Adsorbed layer on the Lieb lattice, with a hard core, V₃, V₃′, V₃″, ε_A and ε_B

The infinite Lieb lattice consists of the integer points (x, y) with no odd coordinate (type A) or one (type B), with metric R² = x² + y². Each site has an occupation n = 0 or 1, and H = Σ V nᵢnⱼ, counting each pair once, with couplings labelled by symmetry class. No two particles may form a pair of class 1 or 2. A particle also costs ε_A on type A and ε_B on type B. The particles model adatoms on the top (A) and bridge (B) sites of an fcc(100) face, ignoring any lower symmetry of the substrate.

class | R² | example | pairs per site
1 | 1 | (0,0) to (1,0), A–B | 4/3
2 | 2 | (1,0) to (0,1), B–B | 4/3
3 | 4 | (0,0) to (2,0), A–A | 2/3
3′ | 4 | (−1,0) to (1,0), B–B, a site at its midpoint | 2/3
3″ | 4 | (0,1) to (2,1), B–B, no site at its midpoint | 2/3

Bound the least energy per site E₀ at each coverage θ from 0 to close packing, for (V₃, V₃′, V₃″, ε_A, ε_B) = (6, 4, 5, 2, 0), (4, 2, 2, 0, 1), (8, 3, 4, 0, 6), (4, 1, 2, 3, 0), (4, 1, 3, 1, 0) and (3, 1, 1, 0, 3).

With spatial averages θ = ⟨n⟩ and P = ⟨nᵢnⱼ⟩, the energy per site is E = (2/3)V₃P₃ + (2/3)V₃′P₃′ + (2/3)V₃″P₃″ + (1/3)ε_A θ_A + (2/3)ε_B θ_B. An inequality that holds in every state of a small cluster can be averaged over all the cluster's symmetry images. That makes it a linear constraint on these moments in any configuration, periodic or not. Below, a, b, c, … are the values on a cluster's sites, in order, and brackets give the classes of their pairs. Coexisting domains of two structures attain the chord between their points (θ, E). Kanamori's method proves a chord to be E₀ by writing E minus the chord as a sum of nonnegative terms. Overall θ = (θ_A + 2θ_B)/3.

For (6, 4, 5, 2, 0), E = (2/3)θ_A + 4P₃ + (8/3)P₃′ + (10/3)P₃″. A search of periodic cells suggests these structures, with moments (θ_A, θ_B, P₃, P₃′, P₃″):
I: the empty lattice; (0, 0, 0, 0, 0); θ = 0, E = 0
II: particles only at (1,0), with periods (2,2), (2,−2) (6-site √2×√2 cell); (0, 1/4, 0, 0, 0); θ = 1/6, E = 0
III: particles only where x + 2y ≡ 0 mod 6 (9-site cell); (1/3, 1/6, 0, 0, 0); θ = 2/9, E = 2/9
IV: particles only at (0,0), (2,1), (0,3), with periods (4,0), (2,4) (12-site cell); (1/4, 1/4, 0, 1/8, 0); θ = 1/4, E = 1/2
V: particles only where 2x + y ≡ 0 mod 4 (6-site cell); (1/2, 1/4, 1/4, 1/4, 0); θ = 1/3, E = 2

Chord I–II is exact, as E = (2/3)θ_A + 4P₃ + (8/3)P₃′ + (10/3)P₃″ ≥ 0.
On the centred square a (0,−1), b (−1,0), c (0,0), d (1,0), e (0,1) [types BBABB; ab, ac, ad, bc, be, cd, ce, de excluded; ae, bd in class 3′], the integer N = a+b+c+d+e has ⟨N⟩ = θ_A + 4θ_B and ⟨N²⟩ = θ_A + 4θ_B + 4P₃′, so (N−1)(N−2) ≥ 0 gives L₁ = 1 − θ_A − 4θ_B + 2P₃′ ≥ 0.
Chord II–III is exact, as E − (4θ − 2/3) = (2/3)L₁ + 4P₃ + (4/3)P₃′ + (10/3)P₃″ ≥ 0.
On the 6-site cluster a (0,0), b (1,0), c (2,0), d (0,1), e (2,1), f (1,2) [types ABABBB; ab, ad, bc, bd, be, ce, df, ef excluded; ac in 3; bf, de in 3″; ae, af, cd, cf in a further class 4, with R² = 5], L₂ = ⟨ac(1−f) + f(1−a)(1−b)(1−c) + (1−a)(1−b)(1−c)(1−d)(1−e)⟩ = 1 − 2θ_A − 2θ_B + 2P₃ ≥ 0.
Chord III–IV is exact, as E − (10θ − 2) = (4/3)L₁ + (2/3)L₂ + (8/3)P₃ + (10/3)P₃″ ≥ 0.
On the square a (1,0), b (0,1), c (2,1), d (1,2) [types BBBB; ab, ac, bd, cd excluded; ad, bc in 3″], N = a+b+c+d has ⟨N⟩ = 4θ_B and ⟨N²⟩ = 4θ_B + 4P₃″, so (N−1)(N−2) ≥ 0 gives L₃ = 1 − 4θ_B + 2P₃″ ≥ 0.
Chord IV–V is exact, as E − (18θ − 4) = (4/3)L₁ + 2L₂ + (2/3)L₃ + 2P₃″ ≥ 0.
On (−1,0), (1,0) [types BB; in class 3′], L₄ = ⟨a(1−b)⟩ = θ_B − P₃′ ≥ 0.
Also 1/3 − θ = (1/3)L₁ + (2/3)L₄, so V is close-packed.

So at chemical potential μ the ground state has θ = 1/6 for 0 < μ < 4, θ = 2/9 for 4 < μ < 10 and θ = 1/4 for 10 < μ < 18. A linear program at fixed θ also bounds E₀, starting from the range that the one-site moments leave each term alone (Fréchet's inequalities). The table gives its bound at the θ of II, III, IV and V as larger clusters are admitted, and the worst gap there, relative to |E| = 2 of V.

θ | 1/6 | 2/9 | 1/4 | 1/3 | gap
each term alone (Fréchet) | 0 | 0 | 0 | 0 | 100%
plus L on ≤ 4 sites | 0 | 1/9 | 1/6 | 1/3 | 83%
plus L on ≤ 5 sites | 0 | 2/9 | 1/3 | 1 | 50%
plus L on ≤ 6 sites | 0 | 2/9 | 1/2 | 2 | 0

For (4, 2, 2, 0, 1), E = (2/3)θ_B + (8/3)P₃ + (4/3)P₃′ + (4/3)P₃″. The candidates are:
I: θ = 0, E = 0
VI: particles only where x + y ≡ 0 mod 4 (6-site √2×√2 cell); (1/2, 0, 0, 0, 0); θ = 1/6, E = 0
III: θ = 2/9, E = 1/9
IV: θ = 1/4, E = 1/3
V: θ = 1/3, E = 7/6

Chord I–VI is exact, as E = (2/3)θ_B + (8/3)P₃ + (4/3)P₃′ + (4/3)P₃″ ≥ 0.
Chord VI–III is exact, as E − (2θ − 1/3) = (1/3)L₂ + 2P₃ + (4/3)P₃′ + (4/3)P₃″ ≥ 0.
Chord III–IV is exact, as E − (8θ − 5/3) = (2/3)L₁ + L₂ + (2/3)P₃ + (4/3)P₃″ ≥ 0.
Chord IV–V is exact, as E − (10θ − 13/6) = (2/3)L₁ + (4/3)L₂ + (1/6)L₃ + P₃″ ≥ 0.
So θ = 1/6 for 0 < μ < 2, θ = 2/9 for 2 < μ < 8 and θ = 1/4 for 8 < μ < 10. At θ = 1/3 the linear program's bound, with Fréchet's inequalities always kept, drops from 7/6 to 5/6 without L₁, 1/2 without L₂ and 1 without L₃. No other single L matters there.

For (8, 3, 4, 0, 6), E = 4θ_B + (16/3)P₃ + 2P₃′ + (8/3)P₃″. The candidates are:
I: θ = 0, E = 0
VI: θ = 1/6, E = 0
III: θ = 2/9, E = 2/3
VII: particles only at (0,0), (2,2), (0,3), with periods (4,0), (2,4) (12-site cell); (1/2, 1/8, 1/8, 0, 0); θ = 1/4, E = 7/6
V: θ = 1/3, E = 17/6

Chord I–VI is exact, as E = 4θ_B + (16/3)P₃ + 2P₃′ + (8/3)P₃″ ≥ 0.
Chord VI–III is exact, as E − (12θ − 2) = 2L₂ + (4/3)P₃ + 2P₃′ + (8/3)P₃″ ≥ 0.
Chord III–VII is exact, as E − (18θ − 10/3) = (2/3)L₁ + (8/3)L₂ + (2/3)P₃′ + (8/3)P₃″ ≥ 0.
On (0,0), (1,0), (2,0) [types ABA; ab, bc excluded; ac in 3], (a+b+c−1)(a+b+c−2) ≥ 0 gives L₅ = 1 − 2θ_A − θ_B + P₃ ≥ 0.
Chord VII–V is exact, as E − (20θ − 23/6) = L₁ + (5/2)L₂ + (1/3)L₅ + (8/3)P₃″ ≥ 0.
So θ = 1/6 for 0 < μ < 12, θ = 2/9 for 12 < μ < 18 and θ = 1/4 for 18 < μ < 20. At θ = 1/3 the linear program's bound drops from 17/6 to 7/3 without L₁, 22/9 without L₂ and 25/9 without L₅. No other single L matters there.

For (4, 1, 2, 3, 0), E = θ_A + (8/3)P₃ + (2/3)P₃′ + (4/3)P₃″. The candidates are:
I: θ = 0, E = 0
II: θ = 1/6, E = 0
IV: θ = 1/4, E = 1/3
VIII: particles only where y ≡ 1 mod 2 (3-site cell); (0, 1/2, 0, 1/2, 1/2); θ = 1/3, E = 1

Chord I–II is exact, as E = θ_A + (8/3)P₃ + (2/3)P₃′ + (4/3)P₃″ ≥ 0.
Chord II–IV is exact, as E − (4θ − 2/3) = (1/3)L₁ + (1/3)L₃ + (8/3)P₃ + (2/3)P₃″ ≥ 0.
Chord IV–VIII is exact, as E − (8θ − 5/3) = (1/3)L₁ + (2/3)L₂ + (2/3)L₃ + (4/3)P₃ ≥ 0.
So θ = 1/6 for 0 < μ < 4 and θ = 1/4 for 4 < μ < 8. At θ = 1/3 the linear program's bound drops from 1 to 2/3 without L₁, 7/9 without L₂ and 1/3 without L₃. No other single L matters there.

For (4, 1, 3, 1, 0), E = (1/3)θ_A + (8/3)P₃ + (2/3)P₃′ + 2P₃″. The candidates are:
I: θ = 0, E = 0
II: θ = 1/6, E = 0
IV: θ = 1/4, E = 1/6
V: θ = 1/3, E = 1

Chord I–II is exact, as E = (1/3)θ_A + (8/3)P₃ + (2/3)P₃′ + 2P₃″ ≥ 0.
Chord II–IV is exact, as E − (2θ − 1/3) = (1/3)L₁ + (8/3)P₃ + 2P₃″ ≥ 0.
Chord IV–V is exact, as E − (10θ − 7/3) = (1/3)L₁ + (4/3)L₂ + (2/3)L₃ + (2/3)P₃″ ≥ 0.
So θ = 1/6 for 0 < μ < 2 and θ = 1/4 for 2 < μ < 10. At θ = 1/3 the linear program's bound drops from 1 to 5/6 without L₁, 2/3 without L₂ and 1/3 without L₃. No other single L matters there.

For (3, 1, 1, 0, 3), E = 2θ_B + 2P₃ + (2/3)P₃′ + (2/3)P₃″. The candidates are:
I: θ = 0, E = 0
VI: θ = 1/6, E = 0
VII: θ = 1/4, E = 1/2
V: θ = 1/3, E = 7/6

Chord I–VI is exact, as E = 2θ_B + 2P₃ + (2/3)P₃′ + (2/3)P₃″ ≥ 0.
Chord VI–VII is exact, as E − (6θ − 1) = L₂ + (2/3)P₃′ + (2/3)P₃″ ≥ 0.
Chord VII–V is exact, as E − (8θ − 3/2) = (1/3)L₁ + (5/6)L₂ + (1/3)L₅ + (2/3)P₃″ ≥ 0.
So θ = 1/6 for 0 < μ < 6 and θ = 1/4 for 6 < μ < 8. At θ = 1/3 the linear program's bound drops from 7/6 to 1 without L₁, 1 without L₂ and 10/9 without L₅. No other single L matters there.

The searches whose results were kept took 0.1 s, with candidate clusters and inequalities already listed.